From DQG towards DQG+T1+T2, one inequality at a time: cyanodiazomethane (C₂HN₃), (6e, 5o)

The model geometry is planar Cs, with these bond lengths in Å: N1–N2 1.12; C1–N2 1.26; C1–C2 1.41; C2–N3 1.15; C1–H 1.08. Angles: N1–N2–C1 180°, C1–C2–N3 180°, C2–C1–N2 122°, H–C1–N2 120°. H is the Coulomb Hamiltonian of 6 electrons in the 5 natural orbitals of a ¹A′ CASSCF/cc-pVDZ solution, with 14 inner orbitals (14 a′) kept full. This finite model is defined by its integrals in double precision, and its lower bounds say nothing about the continuum.

Orbitals (Cs labels; main atomic weights):
1 (a″): π(N1–N2, C1–N2); N2 2p 58%, C1 2p 24%
2 (a″): π(C1–C2, C2–N3); C2 2p 40%, N3 2p 30%, N1 2p 16%
3 (a″): mixed π; N1 2p 36%, C1 2p 30%, N3 2p 27%
4 (a″): π*(N1–N2, C1–N2); N2 2p 32%, N1 2p 27%, N3 2p 16%
5 (a″): π*(C1–C2, C2–N3); C2 2p 42%, N3 2p 28%

The determinant Φ with occupations |22200⟩ lies at −239.5934 hartree. E is H's lowest singlet eigenvalue, in millihartree (mEh) from there, and −E will be called the correlation energy. Starting from the DQG lower bound, how much does each short violated inequality of type T1 or T2 buy?

Energy bounds are rounded outwards (lower ones down, upper ones up). The gaps and percentages that follow come from the printed numbers.

⟨H⟩ is linear in the one- and two-electron density matrices (the moments), so its minimum under conditions that every state obeys is a lower bound, here certified in interval arithmetic. The minimizing moments are called the optimum. With annihilators a, occupations n = a†a and their total N, ⟨B†B⟩ ≥ 0 for any linear combination B of monomials aa (D), a†a† (Q) or a†a (G). For aaa (T1) or a†aa (T2), the three-electron terms cancel in ⟨B†B + BB†⟩ ≥ 0. The moments are spin-invariant, and obey the sum rules ⟨X(N − 6)⟩ = ⟨XS_z⟩ = 0 for X = 1 or a†a.

Full CI (50 ¹A′ functions) gives a state Ψ with the leading weights |22200⟩ 0.933, |22020⟩ 0.022, |21111⟩ 0.018, |20202⟩ 0.0052, |20220⟩ 0.0045, |22002⟩ 0.0038 and occupations 1.989, 1.952, 1.923, 0.088, 0.047. Ψ proves E ≤ −60.6734 and is numerically exact, so a lower bound's gap to that is its own slack. DQG gives E ≥ −62.76, a gap of 3.4% of the correlation energy, and DQG+T1+T2 gives E ≥ −60.6746 (0.0020%, in 0.6 s). Each step below finds a few monomials that expose a violation in the last optimum, imposes the condition on all their combinations (a small block of its matrix), and minimizes again. Progress is given as a share of the way from DQG to DQG+T1+T2. Moments are uncertified, and those of the DQG optimum include the occupations 1.987, 1.951, 1.921, 0.092, 0.049.

Step 1. The optimum violates T2 on orbitals 2 [π(C1–C2, C2–N3)], 3 [mixed π] and 4 [π*(N1–N2, C1–N2)]. Take B₁ = a†₄↓a₄↑a₂↑ and B₂ = a†₃↓a₃↑a₂↑ (braces are anticommutators).
rounded mean of | Ψ | DQG
{B₁†, B₁} = n₂↑n₄↑(1−n₄↓) + (1−n₂↑)(1−n₄↑)n₄↓ = n₄↓ + n₂↑n₄↑ − n₂↑n₄↓ − n₄↑n₄↓ | 0.0079 | 0.0037
{B₂†, B₂} = n₂↑n₃↑(1−n₃↓) + (1−n₂↑)(1−n₃↑)n₃↓ | 0.0010 | 0.0000
{B₁†, B₂} = [n₂↑ + (1−n₂↑)]a†₃↓a†₄↑a₄↓a₃↑ = a†₃↓a†₄↑a₄↓a₃↑ | 0.0022 | 0.0035
In the last column B₂ has a mean square of about zero, which by Cauchy–Schwarz leaves no room for such a cross term. For B = B₁ − B₂, ⟨B†B + BB†⟩ = 0.0037 + 0.0000 − 2×0.0035 = −0.0033, against 0.0045 in Ψ. Then E ≥ −62.66, up by 0.10, and 4.8% of the way.

Step 2. The optimum violates T2 on orbitals 2 [π(C1–C2, C2–N3)], 4 [π*(N1–N2, C1–N2)] and 5 [π*(C1–C2, C2–N3)]. Take B₁ = a†₂↓a₄↑a₂↑ and B₂ = a†₅↓a₅↑a₄↑.
rounded mean of | Ψ | after step 1
{B₁†, B₁} = n₂↑(1−n₂↓)n₄↑ + (1−n₂↑)n₂↓(1−n₄↑) = n₂↓ − n₂↑n₂↓ + n₂↑n₄↑ − n₂↓n₄↑ | 0.0086 | 0.0053
{B₂†, B₂} = n₄↑n₅↑(1−n₅↓) + (1−n₄↑)(1−n₅↑)n₅↓ | 0.0010 | −0.0001
{B₁†, B₂} = −[n₄↑ + (1−n₄↑)]a†₂↑a†₅↓a₅↑a₂↓ = −a†₂↑a†₅↓a₅↑a₂↓ | −0.0020 | −0.0033
The last column's −0.0001 for B₂ is already impossible, and the cross term makes it worse. For B = B₁ + 2B₂, ⟨B†B + BB†⟩ = 0.0053 − 4×0.0001 − 4×0.0033 = −0.0083, against 0.0046 in Ψ. Then E ≥ −62.52, up by 0.14, and 12% of the way.

Step 3. The optimum violates T2 on orbitals 2 [π(C1–C2, C2–N3)], 3 [mixed π], 4 [π*(N1–N2, C1–N2)] and 5 [π*(C1–C2, C2–N3)]. Take B₁ = a†₃↓a₄↑a₂↑, B₂ = a†₂↓a₄↑a₃↑ and B₃ = a†₅↓a₅↑a₄↑.
rounded mean of | Ψ | after step 2
{B₁†, B₁} = n₂↑(1−n₃↓)n₄↑ + (1−n₂↑)n₃↓(1−n₄↑) = n₃↓ − n₂↑n₃↓ + n₂↑n₄↑ − n₃↓n₄↑ | 0.0287 | 0.0296
{B₂†, B₂} = (1−n₂↓)n₃↑n₄↑ + n₂↓(1−n₃↑)(1−n₄↑) | 0.0096 | 0.0082
{B₃†, B₃} = n₄↑n₅↑(1−n₅↓) + (1−n₄↑)(1−n₅↑)n₅↓ | 0.0010 | 0.0011
{B₁†, B₂} = −[n₄↑ + (1−n₄↑)]a†₂↑a†₂↓a₃↓a₃↑ = −a†₂↑a†₂↓a₃↓a₃↑ | −0.0139 | −0.0147
{B₁†, B₃} = −[n₄↑ + (1−n₄↑)]a†₂↑a†₅↓a₅↑a₃↓ = −a†₂↑a†₅↓a₅↑a₃↓ | −0.0008 | −0.0014
{B₂†, B₃} = −[n₄↑ + (1−n₄↑)]a†₃↑a†₅↓a₅↑a₂↓ = −a†₃↑a†₅↓a₅↑a₂↓ | −0.0008 | −0.0014
For B = B₁ + 2B₂ + 2B₃, the last column gives ⟨B†B + BB†⟩ = 0.0296 + 4×0.0082 + 4×0.0011 − 4×0.0147 − 4×0.0014 − 8×0.0014 = −0.0088, against 0.0059 in Ψ. Then E ≥ −62.42, up by 0.10, and 16% of the way.

Step 4. The optimum violates T2 on orbitals 2 [π(C1–C2, C2–N3)], 3 [mixed π], 4 [π*(N1–N2, C1–N2)] and 5 [π*(C1–C2, C2–N3)]. Take B₁ = a†₃↓a₅↑a₂↑ and B₂ = a†₅↓a₅↑a₄↑.
rounded mean of | Ψ | after step 3
{B₁†, B₁} = n₂↑(1−n₃↓)n₅↑ + (1−n₂↑)n₃↓(1−n₅↑) = n₃↓ − n₂↑n₃↓ + n₂↑n₅↑ − n₃↓n₅↑ | 0.00948 | 0.00886
{B₂†, B₂} = n₄↑n₅↑(1−n₅↓) + (1−n₄↑)(1−n₅↑)n₅↓ | 0.00100 | 0.00122
{B₁†, B₂} = [n₅↑ + (1−n₅↑)]a†₂↑a†₅↓a₄↑a₃↓ = a†₂↑a†₅↓a₄↑a₃↓ | −0.00261 | −0.00386
In the last column the cross term's size exceeds the Cauchy–Schwarz limit √(0.00886×0.00122) = 0.00329. For B = B₁ + 2B₂, ⟨B†B + BB†⟩ = 0.00886 + 4×0.00122 − 4×0.00386 = −0.00170, against 0.00304 in Ψ. Then E ≥ −62.39, up by 0.03, and 18% of the way.

Step 5. The optimum violates T2 on orbitals 2 [π(C1–C2, C2–N3)], 3 [mixed π], 4 [π*(N1–N2, C1–N2)] and 5 [π*(C1–C2, C2–N3)]. Take B₁ = a†₃↓a₄↑a₂↑, B₂ = a†₃↓a₅↑a₃↑ and B₃ = a†₅↓a₅↑a₄↑.
rounded mean of | Ψ | after step 4
{B₁†, B₁} = n₂↑(1−n₃↓)n₄↑ + (1−n₂↑)n₃↓(1−n₄↑) = n₃↓ − n₂↑n₃↓ + n₂↑n₄↑ − n₃↓n₄↑ | 0.02865 | 0.02997
{B₂†, B₂} = n₃↑(1−n₃↓)n₅↑ + (1−n₃↑)n₃↓(1−n₅↑) | 0.00835 | 0.00571
{B₃†, B₃} = n₄↑n₅↑(1−n₅↓) + (1−n₄↑)(1−n₅↑)n₅↓ | 0.00100 | 0.00142
{B₁†, B₂} = [(1−n₃↓) + n₃↓]a†₂↑a†₄↑a₅↑a₃↑ = a†₂↑a†₄↑a₅↑a₃↑ | −0.01105 | −0.01021
{B₁†, B₃} = −[n₄↑ + (1−n₄↑)]a†₂↑a†₅↓a₅↑a₃↓ = −a†₂↑a†₅↓a₅↑a₃↓ | −0.00079 | −0.00111
{B₂†, B₃} = [n₅↑ + (1−n₅↑)]a†₃↑a†₅↓a₄↑a₃↓ = a†₃↑a†₅↓a₄↑a₃↓ | −0.00128 | −0.00194
For B = B₁ + 2B₂ + 3B₃, the last column gives ⟨B†B + BB†⟩ = 0.02997 + 4×0.00571 + 9×0.00142 − 4×0.01021 − 6×0.00111 − 12×0.00194 = −0.00519, against 0.00675 in Ψ. Then E ≥ −62.35, up by 0.04, and 20% of the way.

Step 6. The optimum violates T2 on orbitals 2 [π(C1–C2, C2–N3)], 3 [mixed π], 4 [π*(N1–N2, C1–N2)] and 5 [π*(C1–C2, C2–N3)]. Take B₁ = a†₂↓a₅↑a₃↑, B₂ = a†₃↓a₅↑a₂↑ and B₃ = a†₄↓a₅↑a₄↑.
rounded mean of | Ψ | after step 5
{B₁†, B₁} = (1−n₂↓)n₃↑n₅↑ + n₂↓(1−n₃↑)(1−n₅↑) = n₂↓ − n₂↓n₃↑ − n₂↓n₅↑ + n₃↑n₅↑ | 0.02860 | 0.02948
{B₂†, B₂} = n₂↑(1−n₃↓)n₅↑ + (1−n₂↑)n₃↓(1−n₅↑) | 0.00948 | 0.00912
{B₃†, B₃} = n₄↑(1−n₄↓)n₅↑ + (1−n₄↑)n₄↓(1−n₅↑) | 0.00099 | 0.00193
{B₁†, B₂} = −[n₅↑ + (1−n₅↑)]a†₃↑a†₃↓a₂↓a₂↑ = −a†₃↑a†₃↓a₂↓a₂↑ | −0.01394 | −0.01468
{B₁†, B₃} = [n₅↑ + (1−n₅↑)]a†₃↑a†₄↓a₄↑a₂↓ = a†₃↑a†₄↓a₄↑a₂↓ | −0.00082 | −0.00150
{B₂†, B₃} = [n₅↑ + (1−n₅↑)]a†₂↑a†₄↓a₄↑a₃↓ = a†₂↑a†₄↓a₄↑a₃↓ | −0.00082 | −0.00150
For B = B₁ + 2B₂ + 2B₃, the last column gives ⟨B†B + BB†⟩ = 0.02948 + 4×0.00912 + 4×0.00193 − 4×0.01468 − 4×0.00150 − 8×0.00150 = −0.00304, against 0.00488 in Ψ. Then E ≥ −62.34, up by 0.01, and 20% of the way.

Step 7. The optimum violates T2 on orbitals 2 [π(C1–C2, C2–N3)], 3 [mixed π] and 4 [π*(N1–N2, C1–N2)]. Take B₁ = a†₄↓a₃↑a₂↑, B₂ = a†₃↓a₄↑a₂↑, B₃ = a†₃↓a₄↑a₃↑ and B₄ = a†₂↓a₄↑a₃↑.
rounded mean of | Ψ | after step 6
{B₁†, B₁} = n₂↑n₃↑(1−n₄↓) + (1−n₂↑)(1−n₃↑)n₄↓ = n₄↓ + n₂↑n₃↑ − n₂↑n₄↓ − n₃↑n₄↓ | 0.93525 | 0.93692
{B₂†, B₂} = n₂↑(1−n₃↓)n₄↑ + (1−n₂↑)n₃↓(1−n₄↑) | 0.02865 | 0.02951
{B₃†, B₃} = n₃↑(1−n₃↓)n₄↑ + (1−n₃↑)n₃↓(1−n₄↑) | 0.01352 | 0.01267
{B₄†, B₄} = (1−n₂↓)n₃↑n₄↑ + n₂↓(1−n₃↑)(1−n₄↑) | 0.00955 | 0.00914
{B₁†, B₂} = −[n₂↑ + (1−n₂↑)]a†₃↑a†₃↓a₄↓a₄↑ = −a†₃↑a†₃↓a₄↓a₄↑ | 0.14630 | 0.15224
{B₁†, B₃} = [n₃↑ + (1−n₃↑)]a†₂↑a†₃↓a₄↓a₄↑ = a†₂↑a†₃↓a₄↓a₄↑ | −0.03156 | −0.03204
{B₁†, B₄} = [n₃↑ + (1−n₃↑)]a†₂↑a†₂↓a₄↓a₄↑ = a†₂↑a†₂↓a₄↓a₄↑ | −0.06657 | −0.06330
{B₂†, B₃} = [(1−n₃↓)n₄↑ − n₃↓(1−n₄↑)]a†₂↑a₃↑ = −(n₃↓ − n₄↑)a†₂↑a₃↑ | −0.00997 | −0.00926
{B₂†, B₄} = −[n₄↑ + (1−n₄↑)]a†₂↑a†₂↓a₃↓a₃↑ = −a†₂↑a†₂↓a₃↓a₃↑ | −0.01394 | −0.01465
{B₃†, B₄} = −[n₃↑n₄↑ − (1−n₃↑)(1−n₄↑)]a†₂↓a₃↓ = (1 − n₃↑ − n₄↑)a†₂↓a₃↓ | 0.00121 | 0.00092
For B = B₁ − 9B₂ − 4B₃ − 8B₄, the last column gives ⟨B†B + BB†⟩ = 0.93692 + 81×0.02951 + 16×0.01267 + 64×0.00914 − 18×0.15224 + 8×0.03204 + 16×0.06330 − 72×0.00926 − 144×0.01465 + 64×0.00092 = −0.07373, against 0.11986 in Ψ. Then E ≥ −62.29, up by 0.05, and 23% of the way.

Step 8. The optimum violates T2 on orbitals 1 [π(N1–N2, C1–N2)], 2 [π(C1–C2, C2–N3)], 4 [π*(N1–N2, C1–N2)] and 5 [π*(C1–C2, C2–N3)]. Take B₁ = a†₁↓a₄↑a₂↑, B₂ = a†₂↓a₄↑a₂↑, B₃ = a†₄↓a₅↑a₄↑ and B₄ = a†₅↓a₅↑a₄↑.
rounded mean of | Ψ | after step 7
{B₁†, B₁} = (1−n₁↓)n₂↑n₄↑ + n₁↓(1−n₂↑)(1−n₄↑) = n₁↓ − n₁↓n₂↑ − n₁↓n₄↑ + n₂↑n₄↑ | 0.01407 | 0.01223
{B₂†, B₂} = n₂↑(1−n₂↓)n₄↑ + (1−n₂↑)n₂↓(1−n₄↑) | 0.00860 | 0.00673
{B₃†, B₃} = n₄↑(1−n₄↓)n₅↑ + (1−n₄↑)n₄↓(1−n₅↑) | 0.00099 | 0.00180
{B₄†, B₄} = n₄↑n₅↑(1−n₅↓) + (1−n₄↑)(1−n₅↑)n₅↓ | 0.00100 | 0.00135
{B₁†, B₂} = −[n₂↑n₄↑ − (1−n₂↑)(1−n₄↑)]a†₂↓a₁↓ = (1 − n₂↑ − n₄↑)a†₂↓a₁↓ | 0.00134 | 0.00275
{B₁†, B₃} = −[n₄↑ + (1−n₄↑)]a†₂↑a†₄↓a₅↑a₁↓ = −a†₂↑a†₄↓a₅↑a₁↓ | 0.00104 | 0.00195
{B₁†, B₄} = −[n₄↑ + (1−n₄↑)]a†₂↑a†₅↓a₅↑a₁↓ = −a†₂↑a†₅↓a₅↑a₁↓ | 0.00051 | 0.00125
{B₂†, B₃} = −[n₄↑ + (1−n₄↑)]a†₂↑a†₄↓a₅↑a₂↓ = −a†₂↑a†₄↓a₅↑a₂↓ | −0.00113 | −0.00133
{B₂†, B₄} = −[n₄↑ + (1−n₄↑)]a†₂↑a†₅↓a₅↑a₂↓ = −a†₂↑a†₅↓a₅↑a₂↓ | −0.00203 | −0.00246
{B₃†, B₄} = −[n₄↑n₅↑ − (1−n₄↑)(1−n₅↑)]a†₅↓a₄↓ = (1 − n₄↑ − n₅↑)a†₅↓a₄↓ | −0.00003 | −0.00028
For B = B₁ − 2B₂ − 2B₃ − 3B₄, the last column gives ⟨B†B + BB†⟩ = 0.01223 + 4×0.00673 + 4×0.00180 + 9×0.00135 − 4×0.00275 − 4×0.00195 − 6×0.00125 − 8×0.00133 − 12×0.00246 − 12×0.00028 = −0.01132, against 0.01509 in Ψ. Then E ≥ −62.24, up by 0.05, and 25% of the way.

Some later steps, taken in the same way:
step | type | the block's lowest eigenvalue | E ≥ | of the way | gap over −E
10 | T2 | −0.00032 | −62.20 | 27% | 2.5%
15 | T2 | −0.00012 | −62.15 | 29% | 2.4%
18 | T2 | −0.000012 | −62.15 | 29% | 2.4%

At step 10, withdrawing the block of step 1, 2, 3, 4, 5, 6, 7 or 8 would cost under 0.01, under 0.01, under 0.01, under 0.01, 0.02, under 0.01, 0.01 or 0.05 mEh. After step 18 the search finds nothing more to add. After step 18, the whole matrices still have an eigenvalue of −0.0026 in T1 and −0.0040 in T2.